One proton and nine neutrons in the 0h11/2 shell with a Gaussian force: bounds on the lowest I = 7, T = 4 level

One proton and nine neutrons occupy one j = 11/2 orbit, a finite basis of 24 states. In MeV,
H = −2 n₀ − 0.97 n₁ − 1.26 n₂ − 1.19 n₃ − 0.5 n₄ − 1.23 n₅ − 0.06 n₆ − 1.32 n₇ + 0.28 n₈ − 1.73 n₉ + 0.79 n₁₀ − 4.42 n₁₁,
where n_J counts the pairs of angular momentum J = 0, …, 11 (isospin 1 for even J, 0 for odd). The pair energies come, scaled and rounded, from an attraction ∝ exp(−r²/μ²) in even partial waves, and a repulsion half as strong in odd ones, with μ = 1.5 in units of the oscillator length. Bound E, the lowest of the 14 levels with total spin I = 7 and isospin T = 4.

Bounds are rounded outwards (lower ones down, upper ones up), and the certificate's collected terms down. Gaps and percentages come from the printed numbers.

⟨H⟩ depends only on the mean n_J ≥ 0, so minimizing it under any conditions that every state obeys bounds E from below. There are 10·9/2 = 45 pairs, so E ≥ 45·(−4.42) = −198.9. Written as a sum over pairs, T² fixes Y = n₀ + n₂ + n₄ + n₆ + n₈ + n₁₀ at T(T + 1)/2 + 3·10·8/8 = 40. Likewise I² fixes X = 2 n₁ + 6 n₂ + 12 n₃ + 20 n₄ + 30 n₅ + 42 n₆ + 56 n₇ + 72 n₈ + 90 n₉ + 110 n₁₀ + 132 n₁₁ at I(I + 1) + 10·8·j(j + 1) = 56 + 2860 = 2916. These sum rules give −44.88, at n₀ ≈ 19.49, n₁₀ ≈ 20.51 and n₁₁ = 5.

The square of the rank-k multipole operator (k = 2, …, 11) can't be negative. Recoupled into pairs, it is G_k = 10 + 2 Σ R_k(J) n_J ≥ 0, with R_k(J) = −12(−1)^J{11/2 11/2 J; 11/2 11/2 k} (a 6j symbol). The isovector one (k ≥ 1) is G′_k = 30 + 2 (Σ_(J even) − 3 Σ_(J odd)) R_k(J) n_J ≥ 0. The SO(5) quasi-spin Casimir gives n₀ = [(10 − v)(20 − v)/4 + t(t + 1) − 20]/12 at seniority v and reduced isospin t. State counting allows (v, t) = (2, 0), (4, 2) and (4, 1), with n₀ = 4/3, 5/6 and 1/2, so 1/2 ≤ n₀ ≤ 4/3.

Of these 23 inequalities the minimum violates twelve. Each step imposes the violated one that raises the bound most. Only the closest runners-up are named, and bounds come from the unrounded minima.
1. G₁₁ = 10 − (1352078 n₀ − 1144066 n₁ + 817190 n₂ − 490314 n₃ + 245157 n₄ − 100947 n₅ + 33649 n₆ − 8855 n₇ + 1771 n₈ − 253 n₉ + 23 n₁₀ − n₁₁)/676039 is −29.0 there. Imposing G₁₁ ≥ 0 gives E ≥ −24.90, at n₀ ≈ 4.73, n₆ ≈ 9.45, n₈ ≈ 25.82 and n₁₁ = 5. In its place, G₃ (which was −43) would give −29.70, G′₃ (which was −37) would give −31.64 and G₅ (which was −42) would give −32.18.
2. G′₁ = 30 − (286 n₀ − 834 n₁ + 262 n₂ − 714 n₃ + 206 n₄ − 498 n₅ + 118 n₆ − 186 n₇ − 2 n₈ + 222 n₉ − 154 n₁₀ + 726 n₁₁)/143 is −12.3 there. Imposing G′₁ ≥ 0 gives E ≥ −21.99, at n₀ ≈ 5.58, n₁ ≈ 0.844, n₆ ≈ 3.75, n₈ ≈ 30.67 and n₁₁ ≈ 4.16. In its place, G₇ (which was −15) would give −24.17, G′₂ (which was −9.9) would give −24.18 and G₂ (which was −5.7) would give −24.50.
3. G₇ = 10 − (461890 n₀ + 100130 n₁ − 204782 n₂ − 132430 n₃ + 127585 n₄ + 135185 n₅ − 114855 n₆ − 107031 n₇ + 182055 n₈ − 102985 n₉ + 27775 n₁₀ − 3025 n₁₁)/230945 is −23.8 there. Imposing G₇ ≥ 0 gives E ≥ −20.82, at n₁ ≈ 0.844, n₂ ≈ 9.30, n₆ ≈ 2.49, n₈ ≈ 23.62, n₁₀ ≈ 4.59 and n₁₁ ≈ 4.16. In its place, G′₂ (which was −12) would give −21.09.
4. G₈ = 10 + (92378 n₀ − 646 n₁ − 47158 n₂ + 4522 n₃ + 36499 n₄ − 15485 n₅ − 25365 n₆ + 36411 n₇ − 22287 n₈ + 7681 n₉ − 1463 n₁₀ + 121 n₁₁)/46189 is −12.4 there. Imposing G₈ ≥ 0 gives E ≥ −20.79, at n₀ ≈ 3.36, n₁ ≈ 0.844, n₂ ≈ 3.39, n₆ ≈ 11.64, n₈ ≈ 13.71, n₁₀ ≈ 7.90 and n₁₁ ≈ 4.16. In its place, G′₂ (which was −1.6) would give −20.81.
5. Imposing n₀ ≤ 4/3 gives E ≥ −20.40, at n₀ = 4/3, n₁ ≈ 0.8442, n₂ ≈ 5.726, n₄ ≈ 4.236, n₆ ≈ 5.354, n₈ ≈ 14.390, n₁₀ ≈ 8.962 and n₁₁ ≈ 4.156. In its place, G₅ (which was −5.6) would give −20.60.
Now all 23 hold. For a certificate, subtract the conditions with rounded multipliers, collect terms, and give all 45 pairs the lowest coefficient:
H ≥ H − 0.655 G₁₁ − 0.2695 G′₁ − 0.04215 G₇ − 0.05445 G₈ − 0.1927 (4/3 − n₀) − 3.657 (Y − 40) − 0.004451 (X − 2916)
≥ 143.4011 − 3.6399 n₀ − 3.6401 n₁ − 3.6400 n₂ − 3.0936 n₃ − 3.6401 n₄ − 2.3570 n₅ − 3.6401 n₆ − 1.9909 n₇ − 3.6401 n₈ − 1.7404 n₉ − 3.6401 n₁₀ − 3.6400 n₁₁
≥ 143.4011 − 45·3.6401 ≥ −20.41. The unrounded certificate, which isn't printed, proves the stronger −20.40.
Leaving out one group at a time, the linear program falls to −24.37 without the odd-rank G_k, to −23.71 without the G′_k, to −20.78 without the even-rank G_k and to −20.60 without seniority.

Trial states in this sector bound E from above. One of greatest G₂, with n_J ≈ 0.60, 0.23, 4.20, 0.69, 5.86, 0.69, 7.31, 0.67, 9.12, 0.87, 12.90, 1.86, gives E ≤ −9.59. The best I = 7, T = 4 vector in 94 determinants (40 ms), with n_J ≈ 0.69, 0.22, 4.13, 0.69, 5.69, 0.68, 7.46, 0.70, 9.18, 0.85, 12.85, 1.86, gives E ≤ −9.62. The best vector's excess of 10.79 MeV over −20.41 comes from the certificate's terms (multiplier times value in the unrounded state), led by 0.2695·18.0 for G′₁ (45%), 1.8997·0.849 for n₉ (15%), 0.655·2.16 for G₁₁ (13%), 1.6492·0.701 for n₇ (11%) and 1.2831·0.678 for n₅ (8%).

For O of the form a†a†a† (T1) or a†a†a (T2), the three-body terms of O†O + OO† ≥ 0 cancel, which leaves 61 matrix conditions on the n_J, of size ≤ 12. Step 5 violates 24, above all T2 at rank 9/2 and isospin 1/2. That one implies −9 n₀ + 81 n₁ − 18 n₂ + 77 n₃ − n₄ + 44 n₅ − 2 n₆ + 66 n₇ − 5 n₈ + 12 n₉ + 17 n₁₀ − 53 n₁₁ ≥ 0, where step 5 has −201, and this cut alone gives −18.19. With all 61, a minimum (uncertified) has n_J ≈ 1.10, 0.26, 4.71, 0.96, 5.61, 0.51, 7.10, 0.03, 8.57, 0.36, 12.91, 2.87.
conditions | E ≥ | gap | time
sum rules | −44.88 | 1237% | <1 ms
linear program | −20.40 | 378% | 3 ms
+ T1 | −20.24 | 373% | 30 ms
+ T2 | −14.15 | 159% | 90 ms
Gaps to the upper bound are shares of the 2.85 MeV of binding below −6.77, the mean energy of all T = 4 states. So −14.15 ≤ E ≤ −9.62 MeV, with the lower bound from the T2 row, whose own certificate isn't printed.

Nearby spins have these numbers of levels, two lower bounds and upper bound.
I | levels | linear program | + T1, T2 | E ≤
3 | 10 | −20.60 | −14.53 | −8.81
4 | 11 | −20.60 | −14.46 | −9.39
5 | 13 | −20.52 | −14.38 | −9.49
6 | 13 | −20.50 | −14.27 | −9.64
7 | 14 | −20.40 | −14.15 | −9.62
8 | 13 | −20.37 | −13.99 | −9.65
9 | 13 | −20.24 | −13.82 | −9.66
10 | 11 | −20.20 | −13.63 | −9.57
The lowest T = 4 level lies at or below −9.66. Run on all 20 possible spins, listed or not, the linear program excludes none. Adding T1 and T2 excludes no more.